Exact dimer ground states of a spin-(½, ½, 1, 1) chain with two dimers per cell

Each cell n ∈ ℤ has spins aₙ, bₙ, cₙ and dₙ of lengths ½, ½, 1 and 1 (ħ = 1), in that order. With Tₙ = aₙ + bₙ and Uₙ = cₙ + dₙ,

H = D + λV, D = Σₙ [0.5 Tₙ² + 0.5 Uₙ²], V = Σₙ [bₙ·Tₙ₊₁ + cₙ·Tₙ₊₁ + dₙ·Tₙ₊₁ + dₙ·Uₙ₊₁].

Singlets on these dimers have energy 0. Bracket the range −λ₋ ≤ λ ≤ λ₊ in which no state is lower.

Bounds are rounded outwards (lower ones down, upper ones up), but values after ≈ are rounded to the nearest. Percentages come from the printed bounds.

If C is a spin, or a sum of spins, outside a dimer of total spin T, and has length at most ℓ, then −r T²/2 ≤ C·T ≤ ℓ T²/2, with r = 1 for ℓ = ½ and ℓ + 1 otherwise, the triplet being the worst case. H ≥ 0 as long as each dimer's term in D pays for its terms in λV.

For λ > 0, the terms of V, grouped by dimer, obey (bₙ₋₁ + cₙ₋₁ + dₙ₋₁)·Tₙ ≥ −(7/2) Tₙ²/2 and dₙ₋₁·Uₙ ≥ −2 Uₙ²/2, so λ₊ ≥ 2/7. H is also the sum of the translates of

0.5 T₂² + 0.225 U₁² + 0.275 U₂² + λ[b₁·T₂ + c₁·T₂ + d₁·T₂ + d₁·U₂],

which on b₁…d₂ first turns negative at |λ| = 0.5112 for total spin ½, 0.5154 for 3/2, 0.7071 for 5/2 and 1.1601 for 7/2 (and no sooner for any other), so λ₊ ≥ 0.511.

Any state with ⟨λV⟩ < 0 wins once |λ| > ⟨D⟩/|⟨V⟩|. Trial states that gained little or nothing are left out. As a product state that repeats every two cells, couple d₁ + a₃ (spin 3/2) with c₂ to total spin ½, pointing up, so that ⟨d₁·c₂⟩ = −5/3, ⟨c₂·a₃⟩ = −5/6, ⟨dᶻ₁⟩ = 5/9, ⟨aᶻ₃⟩ = 5/18 and ⟨cᶻ₂⟩ = −1/3; likewise d₂ + a₄ with c₃, pointing down; point b₁ up and b₂ down. Per cell this has ⟨D⟩ = 83/27 and ⟨V⟩ = −205/54, so λ₊ ≤ 166/205 ≈ 0.8098. The best state of a finite run, with singlets elsewhere, gives λ₊ ≤ 0.6857 on c₁…b₃ (total spin 0) and 0.6753 on a₁…b₃ (0). Matrix-product states of bond dimension χ give λ₊ ≤ 1.8085/2.7813 ≤ 0.6503 (χ = 8), 1.4893/2.4097 ≤ 0.6181 (χ = 16) and 1.5081/2.4506 ≤ 0.6155 (χ = 32). The shares printed above for b₁…d₂ are rounded, so its optimized bound below is higher. Sharing each term among its copies in a cluster, equally or optimally, gives these lower bounds on λ₊:

best cluster tried of each length | equal shares | optimized | short of 0.6155 by | time
b₁…d₂ | 0.4999 | 0.512 | 17% | 0.07 s
c₁…b₃ | 0.452 | 0.5239 | 15% | 0.2 s
d₁…d₃ | 0.385 | 0.571 | 7.2% | 1 s
d₁…a₄ | 0.385 | 0.571 | 7.2% | 6 s

So 0.571 ≤ λ₊ ≤ 0.6155. The lower bound comes from the row d₁…d₃, and the upper from the state with χ = 32, by separate certificates that are not printed.

For λ < 0, the terms of −V, grouped by dimer, obey −(bₙ₋₁ + cₙ₋₁ + dₙ₋₁)·Tₙ ≥ −(5/2) Tₙ²/2 and −dₙ₋₁·Uₙ ≥ −Uₙ²/2, so λ₋ ≥ 2/5.

As a product state that repeats every cell, point a₁, b₁, c₁, d₁ up. Per cell this has ⟨D⟩ = 4 and ⟨V⟩ = 9/2, so λ₋ ≤ 8/9 ≈ 0.8889. Matrix-product states give λ₋ ≤ 2.4135/2.7975 ≤ 0.8628 (χ = 8) and 2.3947/2.7797 ≤ 0.8615 (χ = 16). Clusters give these lower bounds on λ₋:

best cluster tried of each length | equal shares | optimized | short of 0.8615 by | time
d₁…b₃ | 0.697 | 0.7999 | 7.2% | 0.06 s
c₁…b₃ | 0.671 | 0.841 | 2.4% | 0.2 s
b₁…b₃ | 0.6929 | 0.841 | 2.4% | 0.7 s
b₁…c₃ | 0.6929 | 0.841 | 2.4% | 6 s

So 0.841 ≤ λ₋ ≤ 0.8615. The lower bound comes from the row c₁…b₃, and the upper from the state with χ = 16, by separate certificates that are not printed.